Two electrons in an elliptic quantum dot

Two electrons in a trap with frequencies 1 and 2 have the relative Hamiltonian H = p² + ¼[x² + 4y²] + λ/r on ℝ², in oscillator units, with λ = 2. E₁ ≤ E₂ ≤ … are its triplet levels that are odd in x and even in y.

Bounds, including ρ, are rounded outwards (lower ones down, upper ones up). Gaps come from the printed numbers.

At λ = 0, the levels (i + ½) + 2(j + ½), with i odd and j even, begin with 2.5 at (1, 0), 4.5 at (3, 0), 6.5 at (1, 2), 6.5 at (5, 0) and 8.5 at (3, 2). The tangent 2/r ≥ 3/2.12 − r²/2.12³ takes 0.4198 off each squared trap frequency, leaving modes 0.7617 and 1.8921. So E₁ ≥ 3.503 from 1.4151 + 1.5 × 0.7617 + 0.5 × 1.8921 and E₂ ≥ 5.027 from 1.4151 + 3.5 × 0.7617 + 0.5 × 1.8921.

Trial functions are rᵏ cos lθ exp(−0.35r²), with θ the angle from the x axis and |l| ≤ k ≤ D. H sends rᵏ to (l² − k²)rᵏ⁻² + λrᵏ⁻¹ + (1.4k + 1.4)rᵏ + (0.51 − 0.75 cos²θ)rᵏ⁺², and between l = 1, 3 and 5, cos²θ has diagonal 3/4, 1/2, 1/2 and couplings 1/4 and 1/4.

Levels rise with λ, and if Eₙ₊₁ ≥ ρ, a state with mean η < ρ and variance σ² proves Eₙ ≥ η − σ²/(ρ − η). So start from E₅ ≥ 8.5, and raise λ while the Ritz value of E₄ (D = 28) stays under that.
λ | Ritz values just below η | η − σ²/(ρ − η) | from here on
2 | 3.73, 5.55, 7.37 | 7.5332 − (1.6×10⁻¹²)/(8.5 − 7.5332) | E₄ ≥ 7.533

At λ = 2, take ρ = 7.533. On the lowest three Ritz vectors, each negative eigenvalue μ of H − ρ against (H − ρ)² gives one of Lehmann's lower bounds ρ + 1/μ, from E₃ down. E₁'s gap is relative to its Coulomb shift 1.23.
D | functions | E₃ | E₂ | E₁ | σ² for E₁ | gap | time
4 | 6 | [5.23, 7.79] | [3.71, 5.83] | ≤ 3.751 | 0.13 | – | 8 ms
6 | 12 | [5.47, 7.46] | [3.72, 5.59] | [3.17, 3.73] | 0.014 | 46% | 10 ms
8 | 20 | [6.56, 7.39] | [5.526, 5.550] | [3.72631, 3.72661] | 0.0010 | 0.024% | 10 ms
12 | 42 | [7.350, 7.368] | [5.54579, 5.54594] | [3.72651657, 3.72651751] | 3.5×10⁻⁶ | 7.6×10⁻⁵% | 20 ms
16 | 72 | [7.36756, 7.36771] | [5.54591398, 5.54591457] | [3.726517295, 3.726517298] | 8.2×10⁻⁹ | 2.4×10⁻⁷% | 40 ms
For E₁ alone, ρ = 5.027 would have served too. E₁'s trial state has weights 0.9200, 0.0756, 0.0041, 0.0002 in l = 1, 3, 5, 7, and under 0.0001 in each other l.